Two coupled potential curves

(a) A particle on the line with two internal states has H = −d²/dx² + [[V₁, C], [C, V₂]] (ħ²/2m = 1), with V₁ = 4x² + 2x, V₂ = x² − 4x + 2 and C = 2. Enclose its lowest energy E₀.
(b) As in (a), with C = 3.

Bounds are rounded outwards (lower ones down, upper ones up). Gaps and percentages come from the rounded numbers as printed.

(a) Each channel obeys −d²/dx² ≥ W′ − W² with a W of its own. So with Uᵢ = Vᵢ + Wᵢ′ − Wᵢ², H ≥ E if U₁ > E and (U₁ − E)(U₂ − E) ≥ C² everywhere.

The uncoupled oscillators' W₁ = 2x + 1/2 and W₂ = x − 2 give the constants 7/4 and −1, so E₀ ≥ 3/8 − √((11/8)² + 4) = 3/8 − √377/8 > −2.053.

Take W₁ = W₂ = x/2 − 5/6, and E = −7/4. Then
  U₁ − E = 15x²/4 + 17x/6 + 14/9 = (15/4)(x + 17/45)² + 551/540
  U₂ − E = 3x²/4 − 19x/6 + 32/9
  (U₁ − E)(U₂ − E) − C² = 45x⁴/16 − 39x³/4 + 199x²/36 + 139x/27 + 124/81 = (x − 2)²[(45/16)(x + 4/15)² + 91/1520] + (49/2736)(x + 110/21)²
so E₀ ≥ −7/4 = −1.75.

Upper bound. Put exp(−a(x − bᵢ)²/2) in channel i, with overlap exp(−a(b₁ − b₂)²/4). For a = 1, b₁ = 3/4 and b₂ = 7/4, the channels' energies are 1/2 + 2 + 15/4 = 25/4 and 1/2 + 1/2 − 31/16 = −15/16, and their coupling is 2e^(−1/4). So E₀ ≤ 85/32 − √((115/32)² + 4e^(−1/2)) < −1.260.

So −1.750 ≤ E₀ ≤ −1.260, a gap of 54% of the height above the lower adiabatic curve's minimum (0.907). Numerically (uncertified) E₀ ≈ −1.2790. On the same scale the lower bounds −2.053 and −1.750 miss it by 85% and 52%, and the upper by 2.1%.

(b) The uncoupled oscillators' W₁ = 2x + 1/2 and W₂ = x − 2 give the constants 7/4 and −1, so E₀ ≥ 3/8 − √((11/8)² + 9) = 3/8 − √697/8 > −2.926.

Take W₁ = W₂ = x/2 − 1/2, and E = −9/4. Then
  U₁ − E = 15x²/4 + 5x/2 + 5/2 = (5/8)(x + 2)² + 25x²/8
  U₂ − E = 3x²/4 − 7x/2 + 9/2
  (U₁ − E)(U₂ − E) − C² = 45x⁴/16 − 45x³/4 + 10x² + 5x/2 + 9/4 = (45/16)(x² − 2x − 1/4)² + (5/32)(x − 1)² + 491/256
so E₀ ≥ −9/4 = −2.25.

Take W₁ = 5x/4 − 1/4 and W₂ = 3x/4 − 5/4, and E = −15/8. Then
  U₁ − E = 39x²/16 + 21x/8 + 49/16 = (9/16)(x + 7/3)² + 15x²/8
  U₂ − E = 7x²/16 − 17x/8 + 49/16
  (U₁ − E)(U₂ − E) − C² = 273x⁴/256 − 129x³/32 + 413x²/128 + 49x/32 + 97/256 = (273/256)(x² − 172x/91 − 1/3)² + (93/728)(x + 91/124)² + 2281/11904
so E₀ ≥ −15/8 = −1.875.

For a = 4/5, b₁ = 2/5 and b₂ = 8/5, the channels' energies are 2/5 + 5/2 + 36/25 = 217/50 and 2/5 + 5/8 − 46/25 = −163/200, and their coupling is 3e^(−36/125). So E₀ ≤ 141/80 − √((1031/400)² + 9e^(−72/125)) < −1.658.

So −1.875 ≤ E₀ ≤ −1.658, a gap of 29% of the height above the lower adiabatic curve's minimum (0.757). Numerically (uncertified) E₀ ≈ −1.6773. On the same scale the lower bounds −2.926, −2.250 and −1.875 miss it by 165%, 76% and 26%, and the upper by 2.5%.